The ground-state spin of spins 1/2 and 2 on a tetrahedron inside an eight-membered ring

Sites 1…5, 7, 9, 11 have spin s = 1/2; sites 6, 8, 10, 12 have spin s = 2. H = Σ J Sᵢ·Sⱼ over 26 bonds:
J = 4 on 1–6, 1–12, 2–6, 2–8, 3–8, 3–10, 4–10, 4–12
J = 3 on 5–6, 5–12, 6–7, 7–8, 8–9, 9–10, 10–11, 11–12
J = 1 on 1–2, 1–3, 1–4, 1–5, 2–3, 2–4, 2–7, 3–4, 3–9, 4–11
Without diagonalizing, which total spin from 0 to 12 has the least energy E(S)? M is the total Sᶻ.

Bounds are rounded outwards (lower ones down, upper ones up). Differences and the percentage come from the printed bounds.

Lieb–Mattis fails on the loop 1–2–3–1, with its 3 antiferromagnetic bonds. A best collinear state turns 6, 8, 10, 12 down and frustrates 10 bonds, for an energy −58.5 + 2×2.5 = −53.5 and |M| = 4.

S(A) sums the spins on the sites A, and a ⊗ b → c gives the sizes of two spins and of their sum. In a coupled state Sᵢ acts as gᵢS(A) (projection theorem), with g = 1 at first. Joining A to B adds the energy K times the product S(A)·S(B), where K = Σ J gᵢgⱼ over the bonds between them:
  Align S(1,5) to 1: g = 1/2, inner bonds 1×0.25 = 0.25.
  Align S(2,4,7,11) to 2: g = 1/4, inner bonds 3×1×0.25 = 0.75.
  Align S(3,9) to 1: g = 1/2, inner bonds 1×0.25 = 0.25.
  Align S(6,12) to 4: g = 1/2.
  Align S(8,10) to 4: g = 1/2.
  S(1,5) with S(6,12), 1 ⊗ 4 → 3: product (12 − 2 − 20)/2 = −5, K = 2×4×(1/2)×(1/2) + 2×3×(1/2)×(1/2) = 3.5, energy −17.5; g scales by (2 − 5)/12 = −1/4 and 5/4.
  S(3,9) with S(8,10), 1 ⊗ 4 → 3: product (12 − 2 − 20)/2 = −5, K = 2×4×(1/2)×(1/2) + 2×3×(1/2)×(1/2) = 3.5, energy −17.5; g scales by (2 − 5)/12 = −1/4 and 5/4.
  S(1,5,6,12) with S(3,8,9,10), 3 ⊗ 3 → 6: product (42 − 12 − 12)/2 = 9, K = 1×(−1/8)×(−1/8) = 1/64, energy 9/64; g scales by 1/2 and 1/2.
  S(1,3,5,6,8,9,10,12) with S(2,4,7,11), 6 ⊗ 2 → 4: product (20 − 42 − 6)/2 = −14, K = 4×1×(−1/16)×(1/4) + 4×4×(1/4)×(5/16) + 4×3×(1/4)×(5/16) = 2.125, energy −29.75.
So min E ≤ 2×0.25 + 0.75 − 2×17.5 + 9/64 − 29.75 = −4055/64, with S = 4. A matrix-product state certifies E(4) ≤ −66.432. Any sector with a lower bound above that is out.

Split H − 12M into solvable pieces and their symmetry images, whose minima add up to a lower bound. M′ is a piece's own M:
  0.5 S₁·S(6,12) is least at 1/2 ⊗ 4 → 7/2: 0.5×(−2.5) = −1.25; likewise S₂·S(6,8), S₃·S(8,10) and S₄·S(10,12)
  0.5 S₁·S(3,6,12) is least at 1/2 ⊗ 9/2 → 4: 0.5×(−2.75) = −1.375; likewise S₂·S(4,6,8), S₃·S(1,8,10) and S₄·S(2,10,12)
  1.5 S₆·S(1,7) − 3M′ is least at 2 ⊗ 1 → 1: 1.5×(−3) − 3×1 = −7.5 [8 images]
  S₆·S(5,7) − 2M′ is least at 2 ⊗ 1 → 1: −3 − 2×1 = −5; likewise S₈·S(7,9), S₁₀·S(9,11) and S₁₂·S(5,11)
  0.5 S(1,2,6)² − 2M′ is least at spin 1: 0.5×2 − 2×1 = −1; likewise S(1,4,12)², S(2,3,8)² and S(3,4,10)²
  0.25 S(1,5,6)² − M′ is least at spin 1: 0.25×2 − 1×1 = −0.5 [8 images]
Bonds in several pieces get their full J: 2×0.5 = 1 on 1–3, 1–5; 1.5 + 1 + 3×0.5 = 4 on 1–6; 1.5 + 1 + 0.5 = 3 on 5–6 (and bonds equivalent by symmetry). The pieces' fields total 2×3 + 2×2 + 2×1 = 12 on every site. Subtract the squares' s(s+1) terms, 30. The sum is −4×1.25 − 4×1.375 − 8×7.5 − 4×5 − 4×1 − 8×0.5 − 30 = −128.5, so at M = S, E(S) ≥ −128.5 + 12S. That reaches −66.432 at S ≈ 5.17, and excludes S ≥ 6.

A moment bound minimizes ⟨H⟩ requiring only ⟨O†O⟩ ≥ 0 for spin polynomials O of a given degree (at degree 3, scalars and vectors on connected sites), and that S² acts as S(S+1) in the moments used. Optimality adds two facts about a sector's lowest state: ⟨[H, Sᵢ·Sⱼ×Sₖ]⟩ = 0, and ⟨[O, [H, O]]⟩ ≥ 0 for O = Σ c Sᵢ·Sⱼ. Certified bounds on E(S) (costs are for S = 4), with a dash where one wasn't run:
S | multiplets | degree 1 (13 moments, <0.1 s) ≥ | degree 2 (257, 0.3 s) ≥ | + optimality (257, 0.6 s) ≥ | + degree 3 (1515, 4 s) ≥ | trial ≤
0 | 860 | −90.501 | −55.335 | – | – | –
1 | 2370 | −100.510 | −57.515 | – | – | –
2 | 3338 | −108.142 | −60.163 | – | – | –
3 | 3628 | −108.108 | −63.243 | −63.113 | −62.779 | −62.284
4 | 3304 | −101.329 | −66.621 | −66.547 | −66.447 | −66.432
5 | 2584 | −92.837 | −58.169 | −57.892 | −57.361 | −57.260
The spins not listed are already excluded.

Degree 1 removes none; degree 2 removes S = 0 to 3 and 5. E(4) is enclosed to 0.015 (0.023% of 66.432). So the ground state has S = 4, as the collinear state suggests. The lowest level of another spin lies between −62.779 + 66.432 = 3.653 and −62.284 + 66.447 = 4.163 higher.

Uncertified mean ⟨Sᶻᵢ⟩ at M = S = 4 in the last relaxation (trial state in brackets): −0.36 (−0.36) on {1,2,3,4}, −0.37 (−0.37) on {5,7,9,11}, 1.73 (1.73) on {6,8,10,12}.